A lower bound from overlapping impurity models for an 11-site piece of the triangular lattice in the Hubbard model

The sites, with one orbital each, lie on a triangular grid:

 1   2   3       4   5
   6       7   8       9
                10  11

The 12 nearest-neighbour bonds are 1–2–3, 4–5, 7–8, 10–11, 1–6, 2–6, 3–7, 4–8, 5–9, 8–10 and 9–11. The Hamiltonian is H = −t Σ hᵢⱼ + U Σ nᵢ↑nᵢ↓, where hᵢⱼ = Σσ (c†ᵢσ cⱼσ + h.c.) hops along a bond. Here t = −1 and U = 2, so energies are in units of |t|.

We bound E₀, the lowest energy of this finite lattice model with 13 electrons, by writing H as small impurity models plus free electrons.

Bounds are rounded outwards (lower ones down, upper ones up). Gaps and their percentages come from the printed numbers.

The one-electron levels are −2.158, −1.690, −1.201, −1 (twice), −0.394, 0.710, 1, 1.386, 2.081 and 2.266, so 13 free electrons leave an open shell, with one in the orbital at 0.710. The best determinant found gives −6.538 and a Lanczos vector of spin 1/2 over 152,460 determinants gives E₀ ≤ −7.116. The difference, 0.578, serves as the correlation energy.

Let P be the spin-summed density matrix of free electrons at a temperature τ. For τ = 0.5, the best of seven tried for single sites, the chemical potential is 0.45 and the occupations, each rounded from its full value, are 1.99, 1.97, 1.93, 1.90 (×2), 1.69, 0.74, 0.50, 0.27, 0.07 and 0.05. In P, site i is tied to just one other orbital, its bath fᵢ ∝ Σ Pᵢⱼcⱼ over j ≠ i. Since 2n↑n↓ = (n − 1)² + (n − 1), we take from H, for each site, the two-orbital piece (nᵢ − 1)² − vΣσ(c†ᵢσfᵢσ + h.c.) + a(nᵢ − 1) + b(Σσ f†ᵢσfᵢσ − 1), with fᵢ normalized. What remains has no interaction, and the lowest energies of all the parts add up to a lower bound, although the fᵢ overlap. A piece's lowest energy is taken over all electron numbers. Below, fᵢ is row i of 100P, rounded and without its smallest entries, for the first of the equivalent sites; v, a and b are tuned; and the slack is the piece's mean in the symmetry-averaged trial state less its bound.

sites | fᵢ ∝ | v | a | b | energy ≥ | slack
1, 6 | −60c₆ − 54c₂ + 9c₇ | 0.56 | −1.11 | −0.32 | −0.8375 | 0.038
2 | −54c₁ − 54c₆ − 44c₃ − 9c₇ + 5c₈ | 0.68 | −0.56 | 0.13 | −1.0301 | 0.055
3 | −57c₇ − 44c₂ + 7c₄ − 7c₈ + 7c₁₀ | 0.31 | −0.76 | −0.19 | −0.3523 | 0.092
4, 10 | −56c₅ − 49c₈ + 14c₁₁ + 7c₃ − 7c₇ − 7c₉ − 3c₁₀ | 0.48 | −0.72 | −0.35 | −0.6092 | 0.073
5, 11 | −56c₄ − 55c₉ + 14c₁₀ − 6c₁₁ + 5c₇ − 4c₈ | 0.59 | −0.74 | −0.47 | −0.7988 | 0.063
7 | −57c₃ − 48c₈ + 9c₁ − 9c₂ + 9c₆ − 7c₄ − 7c₁₀ + 5c₅ + 5c₉ + 5c₁₁ | 0.51 | −0.91 | −0.36 | −0.6925 | 0.050
8 | −49c₄ − 49c₁₀ − 48c₇ + 13c₉ − 7c₃ + 5c₂ − 4c₅ − 4c₁₁ | 0.63 | −0.82 | −0.49 | −0.8742 | 0.070
9 | −55c₅ − 55c₁₁ + 13c₈ − 7c₄ − 7c₁₀ + 5c₇ | 0.5 | −0.77 | −0.36 | −0.6472 | 0.064

The 11 pieces add up to at least −8.0873. H's one-body matrix less theirs has eigenvalues e = 0.008, 0.394, 1.014, 1.112, 1.114, 1.115, 1.119, 1.124, 1.507, 1.795 and 2.209, and the remainder is Σ e(n − 1) over those orbitals, plus (U/2)(13 − 11) = 2. With 13 electrons Σ e(n − 1) is at least −1.879, so E₀ ≥ 2 − 1.879 − 8.0873 = −7.9663. The 11 pieces' slacks add up to 0.679, which is 80% of the 0.8503 between this and the upper bound.

With P unrounded, τ sets how far the baths reach. A piece can also be a bond with its baths (orthogonalized to it and each other), any one-body terms and tuned shares of U. Each bound is found and verified in about 0.2 s for sites and 0.6 s for bonds, and gaps are shares of the correlation energy.

τ | neighbours' share of Σ Pᵢⱼ², i ≠ j | E₀ ≥ from 11 sites | gap | E₀ ≥ from 12 bonds | gap
0.1 | 91% | −8.028 | 158% | −7.544 | 74%
0.2 | 92% | −7.976 | 149% | −7.511 | 68%
0.3 | 93% | −7.976 | 149% | −7.492 | 65%
0.5 | 96% | −7.966 | 147% | −7.477 | 62%
0.7 | 98% | −8.007 | 154% | −7.487 | 64%
1 | 99% | −8.091 | 169% | −7.527 | 71%
2 | 99.8% | −8.188 | 185% | −7.596 | 83%

At τ = 0.5, the 13 connected triples with their baths (up to six orbitals, 29 s) give E₀ ≥ −7.232, a gap of 20%. Without baths, the bounds and gaps are −10.177 (530%) for sites, −9.180 (357%) for bonds, −8.092 (169%) for triples and −7.651 (93%) for connected sets of four. At best, −7.232 ≤ E₀ ≤ −7.116. At other U, the best of those temperatures give:

U | best determinant | E₀ ≤ | τ | E₀ ≥ from sites | gap | τ | E₀ ≥ from bonds | gap
0.5 | −12.2585 | −12.2959 | 0.3 | −12.4983 | 541% | 0.3 | −12.3758 | 214%
1 | −10.345 | −10.493 | 0.3 | −10.872 | 256% | 0.3 | −10.657 | 111%
4 | 0.422 | −1.166 | 1 | −2.831 | 105% | 1 | −1.906 | 47%
8 | 10.828 | 8.776 | 2 | 6.178 | 127% | 1 | 7.706 | 52%